Enclosing the natural occupation numbers of HNCl⁻

HNCl⁻ lies in the yz plane, with z pointing from N to Cl and H on the +y side. It has N–H = 1.05 Å, N–Cl = 1.90 Å and ∠HNCl = 95°. Ĥ is the Coulomb Hamiltonian of 14 electrons (12 more are frozen) in 9 orbitals: 6a′² 7a′² 8a′² 2a″² 9a′² 10a′² 3a″² of Hartree–Fock (RHF) in aug-cc-pVDZ, and the 2 virtual combinations closest to the STO-3G space. Its rounded integrals define a finite-basis problem, not the continuum one. Energies are in mEh, with totals counted from E(RHF) = −514.467 Eh. The Fock levels are 6a′ −885 (58% on Cl), 7a′ −715, 8a′ −316 (50% on N), 2a″ −245 (79% on Cl), 9a′ −235 (75% on Cl), 10a′ −177 (62% on Cl), 3a″ −108 (77% on N), 11a′ 500 (71% on N) and 12a′ 826 (55% on H). Percentages are uncertified weights of orbitals on atoms and, below, of vectors in excitations i → a of the RHF determinant (only the largest are listed).

ψ is the lowest of 302 ¹A′ states (in Cs), and n₁ ≥ … ≥ n₉ are the eigenvalues of its spin-summed one-electron density matrix. Given sharp floors L under its energy and β under the next level, bound them from the energies E and occupations of trial states φ: the normalized Møller–Plesset wavefunctions through a given order. Bounds are rounded outwards. Widths are taken from the printed bounds; other table entries, intermediate steps and diagnostics use unrounded values.

As an exception, sums of occupations come from their rounded bounds. The margin (±) from Weyl's inequality is rounded up.

The second ¹A′ level (82% 10a′ → 11a′), rounded down, is β = 243. A verified Cholesky factorization of Ĥ − β plus a rank-one term proves that only ψ lies below it (this step needs the whole matrix, and is not timed below). A converged Temple bound gives L ≈ −49.580. By Eckart, the angle between φ and ψ has sin²θ ≤ (E − L)/(β − L). Half of any orbital's occupation is a probability, sin²α, and no measurement separates two states by more than their angle, so α moves by at most θ. By min–max this holds for each n_k.

Order 2 lies 1.0640 above L, so θ ≤ arcsin √(1.0640/292.580) ≈ 0.0604. Its n₈ = 0.0352 has α = 0.1331, so ψ's lies between 2 sin²(0.1331 − θ) and 2 sin²(0.1331 + θ), in [0.010, 0.074]. Its n₇ = 1.9730 has α = 1.4544, so ψ's lies between 2 sin²(1.4544 − θ) and 2 sin²(1.4544 + θ), in [1.938, 1.994]. Weyl's inequality with the trace distance gives only n₈ = 0.0352 ± 0.121, which does not even prove it positive. The last column divides by the uncertified true n₈ = 0.0476.
φ | dimension | ms to find φ | E − L | θ ≤ | true θ (uncertified) | n₇ of φ | of ψ | n₈ of φ | of ψ | width/n₈
RHF | 1 | <0.1 | 49.6 | 0.425 | 0.20 | 2 | [1.661, 2] | 0 | [0, 0.339] | 7.1
order 1 | 76 | 0.2 | 6.14 | 0.146 | 0.081 | 1.9831 | [1.889, 2] | 0.0220 | [0, 0.123] | 2.6
order 2 | 302 | 0.3 | 1.06 | 0.0604 | 0.036 | 1.9730 | [1.938, 1.994] | 0.0352 | [0.010, 0.074] | 1.3
order 3 | 302 | 0.3 | 0.209 | 0.0268 | 0.016 | 1.9674 | [1.952, 1.980] | 0.0421 | [0.028, 0.059] | 0.65
order 4 | 302 | 0.4 | 0.0438 | 0.0123 | 0.0077 | 1.9647 | [1.957, 1.971] | 0.0451 | [0.038, 0.053] | 0.32
order 6 | 302 | 0.4 | 0.00266 | 0.00302 | 0.0021 | 1.9629 | [1.9612, 1.9646] | 0.0471 | [0.0452, 0.0490] | 0.080
order 8 | 302 | 0.5 | 0.000281 | 0.000981 | 0.00076 | 1.9626 | [1.9620, 1.9632] | 0.0475 | [0.0469, 0.0481] | 0.025

With order 8's θ ≤ 0.000981:
occupation | φ's natural orbital | in φ | α | in ψ
n₁ | 89% 2a″ | 1.99991 | 1.56412 | [1.999882, 1.999936]
n₂ | 49% 10a′ | 1.99987 | 1.56287 | [1.999841, 1.999904]
n₃ | 62% 6a′ | 1.99980 | 1.56069 | [1.999754, 1.999834]
n₄ | 89% 3a″ | 1.99630 | 1.52776 | [1.99612, 1.99647]
n₅ | 49% 7a′ | 1.99281 | 1.51080 | [1.99257, 1.99305]
n₆ | 55% 8a′ | 1.97380 | 1.45609 | [1.97335, 1.97425]
n₇ | 68% 9a′ | 1.96257 | 1.43357 | [1.9620, 1.9632]
n₈ | 99% 11a′ | 0.04750 | 0.15472 | [0.0469, 0.0481]
n₉ | 99% 12a′ | 0.02744 | 0.11741 | [0.02698, 0.02791]

The weak occupations, from n₈ on, add up to [0.0738, 0.0761], while 14 less the others gives [0.0733, 0.0765]. Between 0.02 and 1.98, a common rule for choosing active orbitals, lie n₆ to n₉, and provably no others. Lowering L by 0.1 would widen n₈ to [0.036, 0.060], by 1 to [0.018, 0.090] and by 10 to [0, 0.220].

Varying N–Cl, with new orbitals, order 8 gives:
N–Cl | E − L | β − L | θ ≤ | n₇ of φ | of ψ | n₈ of φ | of ψ
1.90 Å | 0.000281 | 293 | 0.000981 | 1.9626 (9a′) | [1.9620, 1.9632] | 0.0475 (11a′) | [0.0469, 0.0481]
2.20 Å | 0.0122 | 221 | 0.00743 | 1.9676 (9a′) | [1.9637, 1.9713] | 0.0515 (11a′) | [0.0468, 0.0563]
2.60 Å | 0.220 | 122 | 0.0425 | 1.9705 (8a′) | [1.946, 1.988] | 0.0505 (11a′) | [0.027, 0.081]
3.00 Å | 0.680 | 89 | 0.0877 | 1.9686 (8a′) | [1.910, 1.998] | 0.0554 (11a′) | [0.012, 0.128]